Proving the ground-state spin of a seven-site cluster with 12 bonds as the repulsion varies

The seven sites have one orbital each, and the 12 bonds are 1–2–3–4–5, 6–7, 1–3, 1–4, 2–4, 2–5, 2–6, 3–5 and 3–6. The Hamiltonian is H = −t Σ hᵢⱼ + Σ εᵢnᵢ + U Σ nᵢ↑nᵢ↓, where hᵢⱼ = Σσ (c†ᵢσ cⱼσ + h.c.) hops along a bond. Here t = −1, so energies are in units of |t|. The site energy εᵢ is 1 on site 7, and 0 elsewhere.

E(S) is the finite model's lowest energy with five electrons and total spin S. Which spin is lowest at each point of 6 ≤ U ≤ 24?

Lower bounds are rounded down, intervals where the spin is proved are rounded inwards, and those that contain a crossing outwards. Percentages come from the printed intervals.

The one-electron levels are −2.074, −1.329, −1, −0.116, 0, 1.600 and 3.919, so five free electrons leave an open shell, with one in the orbital at −1. Values on a grid prove nothing in between, but each E is a minimum of functions linear in U, and so is concave. It therefore lies above the chord through any two lower bounds, between their points, and below the straight line ⟨H(U)⟩ of any one trial state, whose slope is that state's number of doubly occupied sites. The lower bounds below come from verified Cholesky factorizations (the numbers of multiplets are 490 for S = 1/2 and 224 for S = 3/2; 0.5 s in all), and the lines from the lowest state at each point, rounded upwards.

U | E(1/2) ≥ | line above E(1/2) | E(3/2) ≥ | line above E(3/2) | other spins ≥
6 | −5.2109 | −6.1353 + 0.1541U | −4.9100 | −5.336 + 0.0711U | −4.5192
12 | −4.6869 | −5.2735 + 0.0489U | −4.6847 | −4.9209 + 0.0197U | −4.5192
12.2 | −4.6772 | −5.2562 + 0.0475U | −4.6808 | −4.9135 + 0.0191U | −4.5192
24 | −4.3789 | −4.7003 + 0.0134U | −4.5643 | −4.6866 + 0.0052U | −4.5192

The lines above E(3/2) from U = 12.2 and 24 meet at U ≈ 16.3237, at a height of −4.6017. The nearest rival chord, under E(1/2), is at −4.5730 there and clears both ends too, so S = 3/2 on that whole interval. Between U = 12 and 12.2, the chord under E(3/2) minus the line −5.2735 + 0.0489U above E(1/2) goes from 0.0020 to −0.00388, which gives S = 1/2 from 12 up to 12.068. Between U = 12.2 and 12, the chord under E(1/2) minus the line −4.9135 + 0.0191U above E(3/2) goes from 0.00328 to −0.0026, which gives S = 3/2 from 12.2 down to 12.089. The points were chosen one at a time, each near the middle of a long stretch that was still open. Using every interval's chords and the lines from its two ends, they decide this much:

point added | proved | share of the range left open
6 and 24 | S = 1/2 on (6, 8.22); S = 3/2 on (19.55, 24) | 63%
12 | S = 1/2 on (6, 12.05); S = 3/2 on (12.41, 24) | 2.0%
12.2 | S = 1/2 on (6, 12.068); S = 3/2 on (12.084, 24) | 0.089%

The doublet and the quartet cross somewhere in 12.068 ≤ U ≤ 12.084. At U = 12 their lines' slopes are 0.0489 and 0.0197, so raising U favours the quartet.